The order of 2 forms of C₄H₃FS, by two-sided energy bounds

A. 2-Fluorothiophene, C₄H₃FS, is the planar ring S–C(F)–CH–CH–CH, numbered 1 to 5 in that order, with F6 on C2. The ring atoms lie on a circle in the yz plane, with z pointing from its centre to S1 and numbers increasing from +z towards +y, and outside bonds are radial. It has S1–C2 = 1.73, C2–C3 = 1.38, C3–C4 = 1.42, C4–C5 = 1.38, C5–S1 = 1.72, C2–F6 = 1.32 and C–H = 1.09 Å. Its state is the lowest ¹A′ in Cs, from π₁² π₂² π₃² π₄².
B. 3-Fluorothiophene, C₄H₃FS, is the planar ring S–CH–C(F)–CH–CH, numbered 1 to 5 in that order, with F6 on C3. The ring atoms lie on a circle in the yz plane, with z pointing from its centre to S1 and numbers increasing from +z towards +y, and outside bonds are radial. It has S1–C2 = 1.72, C2–C3 = 1.38, C3–C4 = 1.42, C4–C5 = 1.38, C5–S1 = 1.72, C3–F6 = 1.34 and C–H = 1.09 Å. Its state is the lowest ¹A′ in Cs, from π₁² π₂² π₃² π₄².

At each geometry Ĥ is the Coulomb Hamiltonian of 8 π electrons (44 more are frozen) in 6 orbitals: the highest occupied π orbitals of restricted Hartree–Fock in cc-pVDZ, and the virtual combinations that complete the STO-3G π space by largest overlap. Its rounded integrals define a finite-basis problem, not the continuum one. Bound the energy differences, in mEh, from k Lanczos steps on each Hartree–Fock (HF) determinant. Bounds are rounded outwards. Widths are taken from the printed bounds; other table entries, intermediate steps and diagnostics use unrounded values.

As exceptions, Ritz differences, bounds on differences and percentages based on them come from bounds that are already rounded. The percentage after “at least” is rounded down.

Count each spectrum from its own HF energy (−650.146 Eh for A), so that the first Lanczos element is a₁ = 0. Later diagonal elements are a_k, and off-diagonal ones b_k. β is the second level rounded down, proved by an untimed Cholesky factorization of the whole matrix with its lowest state lifted. Percentages are the largest uncertified weights of excitations.
form | HF energy | states | second level | β | largest part of b₁² | b₁ | a₂ | b₂
A | 0 | 105 | 55% π₃ → π₅ | 247 | 19% π₄² → π₅² | 190.13 | 827.00 | 345.58
B | −13.85317 | 105 | 44% π₃ → π₅ | 243 | 17% π₄² → π₅² | 189.95 | 827.20 | 349.37

The lowest Ritz value U is an upper bound, and Temple's U − σ²/(β − U) a lower one. Lehmann's, the best from the same moments, is the lowest level after adding the diagonal element that makes β an eigenvalue. Take k = 2. For B, U = 827.20/2 − √(827.20²/4 + 189.95²) ≈ −41.53, with the residual σ = 349.37×41.53/√(189.95² + 41.53²) = 74.62, so Temple gives −41.53 − 74.62²/284.53 > −61.2. Lehmann's extra element is 243 + 349.37²/(827.20 − 243 + 189.95²/243) = 409.6, which gives −57.9. For A, U = 827.00/2 − √(827.00²/4 + 190.13²) ≈ −41.62, with the residual σ = 345.58×41.62/√(190.13² + 41.62²) = 73.90, so Temple gives −41.62 − 73.90²/288.62 ≈ −60.6. Lehmann's extra element is 247 + 345.58²/(827.00 − 247 + 190.13²/247) = 411.4, which gives −57.5.

To enclose the difference between A and B (uncertified, 13.80), start from that of the HF energies, add a bound on the first one's correlation energy, and subtract the opposite bound on the second's. The correlation energies shown use Lehmann's bound:
k | ms | correlation, B | correlation, A | Ritz difference (no bound) | Temple | Lehmann | width/difference
1 | 0.2 | [−148.5, 0] | [−146.4, 0] | 13.9 | [−132.6, 162.4] | [−132.6, 162.4] | 21
2 | 0.3 | [−57.9, −41.5] | [−57.5, −41.6] | 13.8 | [−5.3, 33.5] | [−2.2, 30.2] | 2.3
3 | 0.4 | [−48.7, −45.7] | [−48.7, −45.7] | 13.85 | [9.8, 17.9] | [10.8, 16.9] | 0.44
4 | 0.5 | [−47.17, −46.52] | [−47.25, −46.54] | 13.83 | [12.77, 14.77] | [13.12, 14.49] | 0.099
6 | 0.6 | [−46.777, −46.734] | [−46.836, −46.781] | 13.81 | [13.711, 13.876] | [13.751, 13.850] | 0.0072
8 | 0.7 | [−46.760, −46.755] | [−46.812, −46.806] | 13.80 | [13.791, 13.810] | [13.796, 13.808] | 0.00087

Against the uncertified −46.757 and −46.809, the printed upper bounds at k = 4 are off by 0.237 and 0.269, which cancel to 0.032 in their difference. In the enclosure they add, along with Lehmann's 0.413 and 0.441, to 1.36 before its own rounding. The first row to prove that A lies above B is k = 3. Correlation within this space lowers the difference by at least 0.32%.

form | largest weights (uncertified) | correlation, k = 8 | above B | kJ/mol | CCSD(T), kJ/mol
A | 94% RHF and 2.1% π₄² → π₅² | [−46.812, −46.806] | [13.796, 13.808] | [36.22, 36.26] | 32.5
B | 94% RHF and 1.7% π₄² → π₅² | [−46.760, −46.755] | 0 | 0 | 0

The last column, uncertified, correlates the valence electrons in all of cc-pVDZ. It puts A 10% below the middle of its interval, an effect of the small space that the bounds do not cover.